Cutting a C₁₄H₁₂ non-Kekulé diradical with two hexagons into fragments: lower bounds in the extended Hubbard model

The molecule is C₁₄H₁₂, with the SMILES [CH2]C(=C)c1cccc2ccc([CH2])cc12. Its 14 carbons, numbered in that order, have one π orbital each, and the 15 bonds are 1–2–3, 4–5–…–12, 13–14, 2–4, 4–14, 8–14 and 11–13. The Hamiltonian is H = −t Σ hᵢⱼ + U Σ nᵢ↑nᵢ↓ + V Σ (nᵢ − 1)(nⱼ − 1), where hᵢⱼ = Σσ (c†ᵢσ cⱼσ + h.c.) hops along a bond. Here t = 1, U = 3 and V = 0.5 on the bonds, so energies are in units of t.

We bound E₀, the lowest energy of this finite lattice model with 14 π electrons, using interacting pieces of at most six atoms.

Bounds are rounded outwards (lower ones down, upper ones up). Gaps and percentages come from the printed numbers.

From above, the best determinant found, with Sᶻ = 1, gives −9.717 and a matrix-product state of bond dimension 200 gives E₀ ≤ −10.756, with a hopping energy of −16.0. For a lower bound, put xᵢ = nᵢ − 1 and qᵢ = xᵢ²/2. Since Σxᵢ = 0, the on-site terms equal 3Σqᵢ. If H is cut into pieces, E₀ is at least the sum of their lowest eigenvalues, each taken over all electron numbers N and spins S (Anderson's bound).

Start with the bonds. Each term is shared equally among those of the 15 pieces that contain it. Like pieces share a row.

piece | how many | N, S | energy ≥
−h₁₂ + 3q₁ + q₂ + (1/2)x₁x₂ | 3 | 2, 0 | −1.3861
−h₂₄ + q₂ + q₄ + (1/2)x₂x₄ | 3 | 2, 0 | −1.7656
−h₄₅ + q₄ + (3/2)q₅ + (1/2)x₄x₅ | 6 | 2, 0 | −1.6599
−h₅₆ + (3/2)(q₅ + q₆) + (1/2)x₅x₆ | 3 | 2, 0 | −1.5616

So E₀ ≥ −3×1.3861 − 3×1.7656 − 6×1.6599 − 3×1.5616 = −24.0993. The pieces' ground states disagree: ⟨q₂⟩ is 0.162 in {1, 2} but 0.219 in {2, 4} (the symmetry-averaged trial state has 0.166). Moving a little of a term to the piece where it contributes the higher energy raises the sum.

The next table tunes the shares, then adds a free-electron piece that spans the whole graph (its minimum is −Σ|one-electron levels|), and then lets overlapping pieces trade terms Sᵢ·Sⱼ, xᵢxⱼ and longer hops that cancel in the sum. A piece that lies inside a larger one is dropped. A linking piece is a bond that those rings miss, with its neighbours if that makes at most six.

pieces | how many | atoms in each | equal | tuned | free piece | trades | gap/hopping energy | seconds
bonds | 15 | 2 | −24.10 | −24.01 | −16.03 | −16.03 | 33% | 2.2
stars (an atom and its neighbours) | 11 | 3–4 | −13.95 | −12.33 | −12.33 | −12.30 | 9.7% | 4.1
connected triples | 21 | 3 | −15.88 | −14.58 | −13.64 | −13.60 | 18% | 6.7
hexagons with linking pieces | 4 | 4–6 | −13.05 | −12.39 | −12.15 | −11.91 | 7.2% | 15
connected sets of four | 32 | 4 | −15.97 | −12.21 | −12.21 | −11.81 | 6.6% | 28
bonds with all their neighbours | 12 | 4–6 | −13.95 | −11.96 | −11.96 | −11.45 | 4.3% | 37

For the bonds with all their neighbours, the three steps remove 62%, 0% and 16% of the equal shares' gap. The connected sets of four end above the hexagons with linking pieces, although the latter have up to six atoms.

Here is a whole certificate on the hexagons with linking pieces, with the shares from the column “trades” rounded. A piece's slack is its mean in the trial state less its bound.

piece | copies | N, S | energy ≥ | slack
−(h₁₂ + h₂₃ + h₂₄) − 0.05(h₁,₁₄ + h₃,₁₄) − 0.45h₄₅ − 0.35h₄,₁₄ + 3(q₁ + q₂ + q₃) + 2.75q₄ + 0.15q₅ + 0.6q₁₄ + 0.5(x₁x₂ + x₂x₃ + x₂x₄) + 0.35x₄x₅ + 0.95x₄x₁₄ + 0.15x₅x₁₄ + 0.2S₄·S₅ + 0.35S₄·S₁₄ + 0.6S₅·S₁₄ | 1 | 6, 0 | −2.788 | 0.169
−0.55h₄₅ − 0.25h₄,₁₄ − (h₅₆ + h₆₇) − 0.1(h₅₈ + h₈,₁₄) − 0.15h₆,₁₄ − 0.65h₇₈ + 0.25q₄ + 2.85q₅ + 3(q₆ + q₇) + 1.7q₈ + 0.3q₁₄ + 0.15x₄x₅ − 0.45x₄x₁₄ + 0.5(x₅x₆ + x₆x₇ + x₇x₈) − 0.15x₅x₁₄ + 0.25x₈x₁₄ − 0.2S₄·S₅ − 0.35S₄·S₁₄ − 0.6S₅·S₁₄ − 0.1S₈·S₁₄ | 1 | 6, 1 | −2.522 | 0.234
−0.7h₈₉ − 0.2h₈,₁₁ − 0.35h₈,₁₄ − h₉,₁₀ − 0.45(h₁₀,₁₁ + h₁₁,₁₃) − 0.1h₁₀,₁₄ − 0.55h₁₃,₁₄ + 1.3q₈ + 3q₉ + 2.9q₁₀ + 2.75q₁₃ + 2.1q₁₄ + 0.5(x₈x₉ + x₉x₁₀ + x₁₃x₁₄) + 0.25x₈x₁₄ + 0.05x₁₀x₁₁ − 0.15x₁₀x₁₃ − 0.1x₁₁x₁₃ + 0.1S₈·S₁₄ − 0.45(S₁₀·S₁₁ + S₁₁·S₁₃) − 0.4S₁₀·S₁₃ | 1 | 6, 1 | −2.324 | 0.393
−0.55(h₁₀,₁₁ + h₁₁,₁₃) − h₁₁,₁₂ + 0.1q₁₀ + 3(q₁₁ + q₁₂) + 0.25q₁₃ + 0.45x₁₀x₁₁ + 0.15x₁₀x₁₃ + 0.5x₁₁x₁₂ + 0.6x₁₁x₁₃ + 0.45(S₁₀·S₁₁ + S₁₁·S₁₃) + 0.4S₁₀·S₁₃ | 1 | 4, 1 | −1.759 | 0.113
0.05(h₁,₁₄ + h₃,₁₄) − 0.4h₄,₁₄ + 0.1(h₅₈ + h₁₀,₁₄) + 0.15h₆,₁₄ − 0.35h₇₈ − 0.3h₈₉ + 0.2h₈,₁₁ − 0.55h₈,₁₄ − 0.45h₁₃,₁₄ | 1 | free | −2.541 | 0.270

So E₀ ≥ −2.788 − 2.522 − 2.324 − 1.759 − 2.541 = −11.934. The slacks add up to 1.179, which is this certificate's gap up to rounding, and 33% of that lies in the piece on {8, 9, 10, 11, 13, 14}. The best entry in the table of all the cuts gives −11.45 ≤ E₀ ≤ −10.756.